Weighted clusters for a compass-type model on the Shastry–Sutherland lattice, K = (1, 1, 1)

Spins 1/2 with Pauli matrices σ = (X, Y, Z) sit on the infinite Shastry–Sutherland lattice (a square lattice with orthogonal diagonal dimers, equivalent to the tiling 3².4.3.4). Its 2D cell has four sites (A1 to A4), and A2(−1,0) is A2 shifted by (−1,0) cells. Each cell's ten bonds form three symmetry classes:
class 1, K₁ = 1: x-bonds A1–A2, A1–A2(−1,0), A3–A4, A3–A4(−1,0) (making chains)
class 2, K₂ = 1: y-bonds A1–A3, A2–A4; z-bonds A1–A3(0,1), A2–A4(0,1) (making chains)
class 3, K₃ = 1: y-bond A1–A4(−1,1); z-bond A2–A3 (making dimers)
H = Σ K σᵞᵢσᵞⱼ counts each bond once. Here γ is the bond's own axis. Bound the ground-state energy per site, e.

Bounds are rounded outwards (lower ones down, upper ones up). Gaps and percentages come from the printed numbers.

Let k₁, k₂, k₃ be the means of ⟨σᵞσᵞ⟩ over each class. Then e = k₁ + k₂ + 0.5 k₃. A symmetry that permutes the bonds' axes permutes X, Y and Z with them, by a rotation that includes time reversal if the permutation is odd. A site's half of its bonds splits by axis into anticommuting sums, with norms (1, 1, 0.5) at A1. Their squares add, so e ≥ −√(1² + 1² + 0.5²) ≥ −1.5000.

Any state bounds e from above. These repeat a unit along the given cell vectors, perhaps with commuting or disjoint gates on top, so that interval arithmetic can evaluate them on the infinite lattice.
optimized unit | repeated by | e ≤
four unentangled spins | (1,0) (0,1) | −1 + 10⁻⁶
four spins with 10 commuting gates exp(−iθSᶻSᶻ), one a bond, in local axes | (1,0) (0,1) | −1.1766
one 16-site cluster | (2,0) (1,−2) | −1.1335
one 16-site cluster joined by three 4-site gates | (2,0) (0,2) | −1.1869

For Anderson's cluster bound, spread one cell's total couplings, 4 for k₁, 4 for k₂ and 2 for k₃, over the matching terms in a cluster, to make an operator W. Averaged over its symmetry copies, ⟨W⟩ = 4e in the ground state, so e ≥ λ/4 for its lowest eigenvalue λ. The weights can be tuned, and other terms added with weights that cancel over equivalent places, since neither changes that average. These are five of 46 clusters tried with tuned weights, each the best trade-off of bound and simplicity in its size range, except IV, picked as a weaker contrast:
I, A1 with four of its five neighbours: A1, A4(−1,1), A3(0,1), A2, A3
II, A1 with its five neighbours and one further site: A1, A4(−1,1), A2(−1,0), A3(0,1), A2, A3, A4
III, A1 with its five neighbours and three further sites: A1, A4(−1,1), A2(−1,0), A3(0,1), A2, A3, A4(0,1), A4, A1(1,0)
IV, a square with six of its eight neighbours: A1, A2, A4(0,1), A3(0,1), A1(1,0), A4(−1,1), A3, A2(0,1), A2(−1,0), A3(1,1)
V, A1 with its five neighbours and five further sites: A1, A4(−1,1), A2(−1,0), A3(0,1), A2, A3, A4(0,1), A4(−1,0), A4, A1(0,−1), A1(1,0)

The table has certified lower bounds on e, with the number of free weights in brackets. The gap is from a row's best bound to the best trial state's energy, relative to that energy's magnitude, 1.1869.
cluster | sites | bonds by class | equal weights | tuned weights | added pair terms | added four-site terms | gap | seconds
I | 5 | 2+2+2 | −1.4013 | −1.3560 (3) | −1.3560 (9) | none free | 14% | 0.1
II | 7 | 4+4+2 | −1.3310 | −1.2988 (7) | −1.2984 (24) | not run | 9.4% | 0.2
III | 9 | 6+5+3 | −1.3166 | −1.2735 (11) | −1.2705 (63) | not run | 7.0% | 2
IV | 10 | 6+6+4 | −1.3279 | −1.2917 (5) | −1.2550 (27) | not run | 5.7% | 0.7
V | 11 | 7+7+4 | −1.3151 | −1.2550 (15) | −1.2465 (105) | not run | 5.0% | 17
On V, tuned weights close 47% of the gap from −1.3151 and added pair terms 6.6%.

Number the sites of V from 1 to 11. Each row's terms share its weight evenly.
for | terms | equal weight | mean in a ground state of that W | tuned weight
k₁ | 1–3 | 4/7 | −0.578 | 0.77
k₁ | 1–5 | 4/7 | −0.688 | 1.59
k₁ | 2–4 | 4/7 | −0.789 | 0.06
k₁ | 4–7 | 4/7 | −0.778 | 0.12
k₁ | 5–11 | 4/7 | −0.716 | 0.43
k₁ | 6–8 | 4/7 | −0.492 | 0.6
k₁ | 6–9 | 4/7 | −0.734 | 0.43
k₂ | 1–4 | 4/7 | −0.334 | 0.81
k₂ | 1–6 | 4/7 | −0.343 | 1.09
k₂ | 2–3 | 4/7 | −0.428 | 0.27
k₂ | 3–8 | 4/7 | −0.607 | 0.28
k₂ | 5–7 | 4/7 | −0.335 | 0.49
k₂ | 5–9 | 4/7 | −0.383 | 0.76
k₂ | 6–10 | 4/7 | −0.434 | 0.3
k₃ | 1–2 | 0.5 | −0.329 | 0.67
k₃ | 5–6 | 0.5 | −0.305 | 1
k₃ | 7–11 | 0.5 | −0.453 | 0.16
k₃ | 8–10 | 0.5 | −0.705 | 0.17
Equal weights let k₁ be −0.789 on 2–4 but −0.492 on the equivalent 6–8. Tuning gives these two terms the weights 0.060 and 0.60, and both means become −0.680 in a mixture of the tuned W's lowest states. With these rounded weights, interval Cholesky factorization proves W ≥ −5.0199, so e ≥ −1.2550.

That optimum still tells apart operators that the lattice makes equivalent. Added terms equalize the set below, the best of up to four tried, using three of the 90 further free weights.
added terms | mean beforehand | weight
X₁X₁₁ | 0.659 | 0.01
X₂X₇ | 0.562 | −0.19
X₃X₅ | 0.652 | −0.14
X₈X₉ | 0.766 | 0.32
The 18 earlier weights are now 0.61, 1.46, −0.01, 0.06, 0.42, 0.77, 0.69, 0.67, 1.15, 0.29, 0.23, 0.55, 0.72, 0.39, 0.62, 1.09, 0.19, 0.1. With this rounding, W ≥ −4.9907, so e ≥ −1.2477, a gain of 0.0073. The table's −1.2465 comes from a separate certificate, with all 105 free weights tuned to seven decimals.

The best lower bound is the table's entry for V with added pair terms, whose certificate isn't printed. So −1.2465 ≤ e ≤ −1.1869, which is 0.1869 to 0.2465 below the unentangled state's −1. Diagonalizing 16 sites with periods (2,0) (0,2) gives an uncertified −1.2112.
uncertified mean | optimum of cluster V | best trial state | difference × coefficient in e
k₁ | −0.6842 | −0.8144 | −0.1302
k₂ | −0.3709 | −0.2467 | 0.1242
k₃ | −0.3828 | −0.2516 | 0.0656
The last column adds up to 0.0596, which is cluster V's gap.

Retuning cluster V, without added terms, at other values of K₂ gives these bounds, beside its uncertified means:
K₂ | e ≥ | k₁ | k₂ | k₃
0.25 | −1.0777 | −0.91 | −0.10 | −0.28
0.5 | −1.1138 | −0.86 | −0.19 | −0.31
0.75 | −1.1723 | −0.79 | −0.28 | −0.35
1.25 | −1.3612 | −0.57 | −0.47 | −0.42
1.5 | −1.4864 | −0.47 | −0.53 | −0.44
2 | −1.7723 | −0.34 | −0.60 | −0.45
Used as a trial state at another K₂, the original ground state has energy e + (k₂)(K₂ − 1), which can't be below that row's bound. Since e ≤ −1.1869, K₂ = 2 gives k₂ ≥ (−1.7723 + 1.1869)/1 ≥ −0.586 and K₂ = 0.5 gives k₂ ≤ (−1.1138 + 1.1869)/(−0.5) ≤ −0.146.